Anticommuting sets for the transverse-field Ising model on a graph of seven sites and seven bonds

Each site has a spin ½ with Pauli matrices X, Y, Z, and a string is a product of these. Enclose the lowest eigenvalue E₀ of
  (a) H = Z₁Z₂ + 3Z₂Z₃ + Z₃Z₄ + 3Z₃Z₅ + Z₄Z₆ + Z₅Z₆ + Z₅Z₇ − 5X₁ − 2X₂ − X₃ − X₄ − 2X₅ − 5X₆ − 5X₇
  (b) H = 2Z₁Z₂ + Z₂Z₃ + Z₃Z₄ + Z₃Z₅ + Z₄Z₆ + Z₅Z₆ + Z₅Z₇ − 3X₁ − 2X₂ − 3X₃ − 2X₄ − 3X₅ − 2X₆ − 2X₇

Bounds are rounded outwards (lower ones down, upper ones up). Percentages come from the rounded numbers as printed.

(a) Giving each term its own lowest eigenvalue, E₀ ≥ −32. These terms anticommute:
  Z₁Z₂ with X₁, X₂
  Z₂Z₃ with X₂, X₃
  Z₃Z₄ with X₃, X₄
  Z₃Z₅ with X₃, X₅
  Z₄Z₆ with X₄, X₆
  Z₅Z₆ with X₅, X₆
  Z₅Z₇ with X₅, X₇
A sum Σ aP of mutually anticommuting strings squares to Σ a², so it is at least −√(Σ a²). Splitting the terms into such groups,
  −5X₁ + Z₁Z₂ ≥ −√(25 + 1) = −√26
  −2X₂ + 3Z₂Z₃ ≥ −√(4 + 9) = −√13
  −X₃ + Z₃Z₄ ≥ −√(1 + 1) = −√2
  −X₄ + Z₄Z₆ ≥ −√(1 + 1) = −√2
  −2X₅ + 3Z₃Z₅ ≥ −√(4 + 9) = −√13
  −5X₆ + Z₅Z₆ ≥ −√(25 + 1) = −√26
  −5X₇ + Z₅Z₇ ≥ −√(25 + 1) = −√26
and E₀ ≥ −2√2 − 2√13 − 3√26 ≥ −25.3366.

Putting a = ⟨P⟩ gives Σ⟨P⟩² ≤ 1 on any such set. These inequalities can be added with weights, even where the sets overlap. The weighted sets
  8 × {Z₁Z₂, X₁}
  5 × {Z₂Z₃, X₂}
  1 × {Z₂Z₃, X₃}
  2 × {Z₃Z₄, X₄}
  1 × {Z₃Z₅, X₃}
  5 × {Z₃Z₅, X₅}
  4 × {Z₄Z₆, X₆}
  4 × {Z₅Z₆, X₆}
  8 × {Z₅Z₇, X₇}
add up to 8⟨Z₁Z₂⟩² + 6⟨Z₂Z₃⟩² + 2⟨Z₃Z₄⟩² + 6⟨Z₃Z₅⟩² + 4⟨Z₄Z₆⟩² + 4⟨Z₅Z₆⟩² + 8⟨Z₅Z₇⟩² + 8⟨X₁⟩² + 5⟨X₂⟩² + 2⟨X₃⟩² + 2⟨X₄⟩² + 5⟨X₅⟩² + 8⟨X₆⟩² + 8⟨X₇⟩² ≤ 38. By Cauchy–Schwarz, with each squared coupling divided by its coefficient in that sum,
  ⟨H⟩² ≤ 38·(1/8 + 9/6 + 1/2 + 9/6 + 1/4 + 1/4 + 1/8 + 25/8 + 4/5 + 1/2 + 1/2 + 4/5 + 25/8 + 25/8) = 12331/20,
so E₀ ≥ −24.8305.

For an upper bound, take these blocks side by side (unnormalized, with Z = 1 on ↑):
  3|↑↑⟩ + |↑↓⟩ + 4|↓↑⟩ + |↓↓⟩ on sites 1 and 2, with ⟨X₁⟩ = 26/27, ⟨X₂⟩ = 14/27, ⟨Z₂⟩ = 23/27, ⟨Z₁Z₂⟩ = −7/27
  4|↓↑⟩ + |↓↓⟩ on sites 3 and 5, with ⟨X₃⟩ = 0, ⟨Z₃⟩ = −1, ⟨X₅⟩ = 8/17, ⟨Z₅⟩ = 15/17, ⟨Z₃Z₅⟩ = −15/17
  2|↑↑⟩ + 3|↑↓⟩ + |↓↑⟩ + |↓↓⟩ on sites 4 and 6, with ⟨X₄⟩ = 2/3, ⟨Z₄⟩ = 11/15, ⟨X₆⟩ = 14/15, ⟨Z₆⟩ = ⟨Z₄Z₆⟩ = −1/3
  4|↑⟩ + 5|↓⟩ on site 7, with ⟨X₇⟩ = 40/41, ⟨Z₇⟩ = −9/41
A term's mean is the product of its parts' means in the blocks. This gives ⟨H⟩ = −7/27 + 3·(23/27)·(−1) + (−1)·(11/15) + 3·(−15/17) − 1/3 + (15/17)·(−1/3) + (15/17)·(−9/41) − 5·(26/27) − 2·(14/27) − 2/3 − 2·(8/17) − 5·(14/15) − 5·(40/41) ≤ −24.0207.

Hence −24.8305 ≤ E₀ ≤ −24.0207, a gap of 3.4% of the trial energy's depth below the spectrum's mean (at 0). Numerically (uncertified) E₀ ≈ −24.3722, so the lower bound has 57% of the slack. In the numerical ground state the sets have Σ⟨P⟩² ≈ 1.00, 0.98, 0.74, 0.97, 0.76, 0.98, 0.98, 0.98, 1.00. Equality in the bound would need, among other things, ⟨X₃⟩ ≈ 0.77, ⟨Z₅Z₆⟩ ≈ −0.38 and ⟨Z₄Z₆⟩ ≈ −0.38, where that state has 0.37, −0.26 and −0.27.

(b) Term by term, E₀ ≥ −25. Grouping the terms,
  −3X₁ + 2Z₁Z₂ ≥ −√(9 + 4) = −√13
  −2X₂ + Z₂Z₃ ≥ −√(4 + 1) = −√5
  −3X₃ + Z₃Z₄ ≥ −√(9 + 1) = −√10
  −2X₄ + Z₄Z₆ ≥ −√(4 + 1) = −√5
  −3X₅ + Z₃Z₅ ≥ −√(9 + 1) = −√10
  −2X₆ + Z₅Z₆ ≥ −√(4 + 1) = −√5
  −2X₇ + Z₅Z₇ ≥ −√(4 + 1) = −√5
and E₀ ≥ −4√5 − 2√10 − √13 ≥ −18.8744.

The weighted sets
  4 × {Z₁Z₂, X₁}
  2 × {Z₁Z₂, X₂}
  1 × {Z₂Z₃, X₂}
  2 × {Z₂Z₃, X₃}
  3 × {Z₃Z₄, X₄}
  2 × {Z₃Z₅, X₃}
  1 × {Z₃Z₅, X₅}
  3 × {Z₄Z₆, X₆}
  3 × {Z₅Z₆, X₅}
  3 × {Z₅Z₇, X₇}
add up to 6⟨Z₁Z₂⟩² + 3⟨Z₂Z₃⟩² + 3⟨Z₃Z₄⟩² + 3⟨Z₃Z₅⟩² + 3⟨Z₄Z₆⟩² + 3⟨Z₅Z₆⟩² + 3⟨Z₅Z₇⟩² + 4⟨X₁⟩² + 3⟨X₂⟩² + 4⟨X₃⟩² + 3⟨X₄⟩² + 4⟨X₅⟩² + 3⟨X₆⟩² + 3⟨X₇⟩² ≤ 24. By Cauchy–Schwarz,
  ⟨H⟩² ≤ 24·(4/6 + 1/3 + 1/3 + 1/3 + 1/3 + 1/3 + 1/3 + 9/4 + 4/3 + 9/4 + 4/3 + 9/4 + 4/3 + 4/3) = 354,
so E₀ ≥ −√354 ≥ −18.8149.

For an upper bound, take these blocks side by side:
  2|↑↑⟩ + 3|↑↓⟩ + 3|↓↑⟩ + 2|↓↓⟩ on sites 1 and 2, with ⟨X₁⟩ = ⟨X₂⟩ = 12/13, ⟨Z₂⟩ = 0, ⟨Z₁Z₂⟩ = −5/13
  3|↑↑↑⟩ + 4|↑↑↓⟩ + 5|↑↓↑⟩ + 4|↑↓↓⟩ + 4|↓↑↑⟩ + 5|↓↑↓⟩ + 4|↓↓↑⟩ + 3|↓↓↓⟩ on sites 3, 4 and 6, with ⟨X₃⟩ = ⟨X₆⟩ = 32/33, ⟨Z₃⟩ = ⟨Z₆⟩ = 0, ⟨X₄⟩ = 31/33, ⟨Z₃Z₄⟩ = ⟨Z₄Z₆⟩ = −8/33
  4|↑↑⟩ + 5|↑↓⟩ + 5|↓↑⟩ + 4|↓↓⟩ on sites 5 and 7, with ⟨X₅⟩ = ⟨X₇⟩ = 40/41, ⟨Z₅⟩ = 0, ⟨Z₅Z₇⟩ = −9/41
This gives ⟨H⟩ = 2·(−5/13) − 8/33 − 8/33 − 9/41 − 3·(12/13) − 2·(12/13) − 3·(32/33) − 2·(31/33) − 3·(40/41) − 2·(32/33) − 2·(40/41) ≤ −17.6942.

Hence −18.8149 ≤ E₀ ≤ −17.6942, a gap of 6.3% of the trial energy's depth below the spectrum's mean (at 0). Numerically E₀ ≈ −18.0326, so the lower bound has 70% of the slack. In the ground state the sets have Σ⟨P⟩² ≈ 1.00, 0.96, 0.87, 0.92, 0.94, 0.91, 0.92, 0.96, 0.93, 1.00. Equality in the bound would need, among other things, ⟨Z₃Z₅⟩ ≈ −0.43, ⟨Z₅Z₇⟩ ≈ −0.43 and ⟨Z₂Z₃⟩ ≈ −0.43, where that state has −0.20, −0.21 and −0.22.